Moment hierarchy for the spin-1/2 Heisenberg model on the triangle-decorated dice lattice, J = (1, 1, 1)

Spins 1/2 sit on the infinite dice lattice with an extra site joined to both ends of every bond. Its 2D cell has nine sites (A, B1, B2, C1 to C6), and B1(1,0) is B1 shifted by (1,0) cells. Each cell's 18 bonds form three symmetry classes:
class 1, J₁ = 1: A–B1, A–B1(1,0), A–B1(0,1), A–B2, A–B2(−1,0), A–B2(0,−1) (original bonds, making a connected net)
class 2, J₂ = 1: B1–C1, B1–C3(0,−1), B1–C4, B2–C2, B2–C5, B2–C6(0,1) (making three-arm stars)
class 3, J₃ = 1: A–C1(1,0), A–C2, A–C3, A–C4, A–C5(−1,0), A–C6 (making six-arm stars)
H = Σ J Sᵢ·Sⱼ counts each bond once, with ħ = 1. Bound the ground-state energy per site, e.

Bounds and proved ranges are rounded outwards (lower ends down, upper ends up), and a tiny safety margin can shift even round values. Gaps and percentages come from the printed numbers.

Let c₁, c₂, c₃ be the means of ⟨S·S⟩ over each class. Then e = (2/3)c₁ + (2/3)c₂ + (2/3)c₃. Adding angular momenta shows c₁ + c₂ + c₃ ≥ −3/4 on a triangle (A, B1, C4). Multiplying by 2/3 gives e ≥ −0.5000.

Any state bounds e from above. These repeat a unit along the given cell vectors, perhaps with commuting or disjoint gates on top, so that interval arithmetic can evaluate them on the infinite lattice.
optimized unit | repeated by | e ≤
nine unentangled spins | (1,0) (0,1) | −0.25 + 10⁻⁶
nine spins with 18 commuting gates exp(−iθSᶻSᶻ), one a bond, in local axes | (1,0) (0,1) | −0.3694
one 16-site and one 11-site cluster | (1,0) (1,−3) | −0.3717
one 16-site and one 11-site cluster joined by five 4-site and one 3-site gate | (1,0) (1,−3) | −0.3996

The matrix ⟨P†Q⟩ over any list of operators is positive semidefinite in every state. A ground state averaged over symmetries keeps its energy, so entries can be equated under translations and 12 point operations, and many vanish or coincide by spin symmetries and time reversal. Optimizing over the remaining entries, or moments, is a semidefinite program, whose dual certificate is verified in interval arithmetic. Lists are centred on A, B1 and C1, with 1 included, and reach is the sum of an operator's sites' distances from the centre, in bonds. For example, with A, B1, C2 as sites 0 to 2, the matrix's real part, summed over components, includes
P \ Q | S₀ | S₁ | S₂ | iS₀×S₁ | iS₀×S₂
S₀ | 3/4 | c₁ | c₃ | −c₁ | −c₃
S₁ | c₁ | 3/4 | ⟨S₁·S₂⟩ | c₁ | 0
S₂ | c₃ | ⟨S₁·S₂⟩ | 3/4 | 0 | c₃
iS₀×S₁ | −c₁ | c₁ | 0 | 3/8 − (1/2)c₁ | (1/2)⟨S₁·S₂⟩
iS₀×S₂ | −c₃ | 0 | c₃ | (1/2)⟨S₁·S₂⟩ | 3/8 − (1/2)c₃

rung | operators added (how many at each centre) | moments | e ≥ | relative gap to −0.3996 | uncertified c₁, c₂, c₃ | seconds
1 | Sᵢ to reach 1 (13+7+3) | 15 | −0.7501 | 88% | −0.38, −0.38, −0.37 | <0.1
2 | Sᵢ to reach 4 (115+121+89) | 200 | −0.7501 | 88% | −0.37, −0.38, −0.38 | 0.2
3 | Sᵢ·Sⱼ on bonds to reach 2 (18+9+3) | 212 | −0.5001 | 25% | −0.13, −0.36, −0.26 | 0.4
4 | Sᵢ×Sⱼ on bonds to reach 3 (42+39+17) | 388 | −0.4662 | 17% | −0.06, −0.36, −0.28 | 0.7
5 | rank-2 SᵢSⱼ on bonds to reach 2 (18+9+3) | 388 | −0.4662 | 17% | −0.06, −0.36, −0.28 | 0.9
6 | products of spins two steps apart to reach 2 (234+117+42) | 1346 | −0.4395 | 10% | −0.06, −0.35, −0.24 | 3
7 | Sᵢ·Sⱼ on bonds to reach 5 (102+96+62); rank-2 SᵢSⱼ on bonds to reach 3 (42+39+17); three-spin products to reach 3 (360+180+60) | 4470 | −0.4227 | 5.8% | −0.05, −0.35, −0.23 | 51
Rank 2 is the symmetric traceless part of the tensor product, and pairs two steps apart get all three products. Three-spin products live on connected triples, as Sᵢ(Sⱼ·Sₖ) and Sᵢ·(Sⱼ×Sₖ). The levels of a six-arm star require 6c₁ ≥ −2, but rungs 1 and 2 have −2.28 and −2.22. Rung 3 has −0.78.

Starting from rung 6's −0.4395, each group of operators is either dropped or extended by one shell, and the extensions' gains were used to choose rung 7:
operators | e ≥ if dropped | next reach (how many) | moments | e ≥ if extended
Sᵢ | −0.4434 | 5 (187+175+145) | 1453 | −0.4395
Sᵢ·Sⱼ on bonds | −0.4410 | 3 (42+39+17) | 1583 | −0.4390
Sᵢ×Sⱼ on bonds | −0.4418 | 4 (54+54+26) | 1634 | −0.4395
rank-2 SᵢSⱼ on bonds | −0.4395 | 3 (42+39+17) | 1583 | −0.4395
products of spins two steps apart | −0.4662 | 3 (342+225+84) | 2660 | −0.4387
three-spin products | absent | 2 (264+60+4) | 3123 | −0.4245
Dropping products of spins two steps apart costs most, 0.0267 or 67% of that rung's gap. Of the extensions that were run, that of three-spin products gains most, 0.015 or 38% of that rung's gap. Adding Sᵢ·Sⱼ on bonds gained 0.25 at first, but only 0.0015 of that is lost by dropping them now.

Rung 7 raises the −0.5000 worked out above to −0.4227, with a separate certificate that isn't printed. So −0.4227 ≤ e ≤ −0.3996, which is 0.1496 to 0.1727 below the unentangled state's −0.25. Minimizing and maximizing a mean under rung 6 and e ≤ −0.3996 bounds it too.
symmetry-averaged mean | rung 7, uncertified | best trial state | proved range
c₁ | −0.048 | 0.036 | −0.238 to 0.122
c₂ | −0.354 | −0.381 | −0.413 to −0.185
c₃ | −0.232 | −0.254 | −0.312 to −0.066
S·S on A–C1 (2 steps) | −0.004 | not run | −0.215 to 0.184
S·S on A–A(1,0) (2 steps) | 0.068 | not run | −0.184 to 0.246
S·S on A–C3(1,0) (3 steps) | −0.079 | not run | ≥ −0.329
S·S on A–B1(1,1) (3 steps) | 0.008 | not run | not run
S·S on A–C1(−1,1) (4 steps) | −0.064 | not run | not run

At other values of the spin S, rung 6 and a state with commuting gates, its repeating unit and angles chosen afresh for each row, give these bounds, beside the rung's uncertified means, all divided by S²:
S | e/S² ≥ | e/S² ≤ | relative gap | c₁ | c₂ | c₃ | S·S on A–C1
1 | −1.3883 | −1.1915 | 17% | −0.30 | −1.01 | −0.77 | 0.41
3/2 | −1.2593 | −1.1241 | 12% | −0.35 | −0.85 | −0.68 | 0.41
2 | −1.1944 | −1.0920 | 9.4% | −0.38 | −0.77 | −0.64 | 0.42
5/2 | −1.1555 | −1.0731 | 7.7% | −0.41 | −0.72 | −0.61 | 0.43
3 | −1.1295 | −1.0606 | 6.5% | −0.42 | −0.68 | −0.59 | 0.43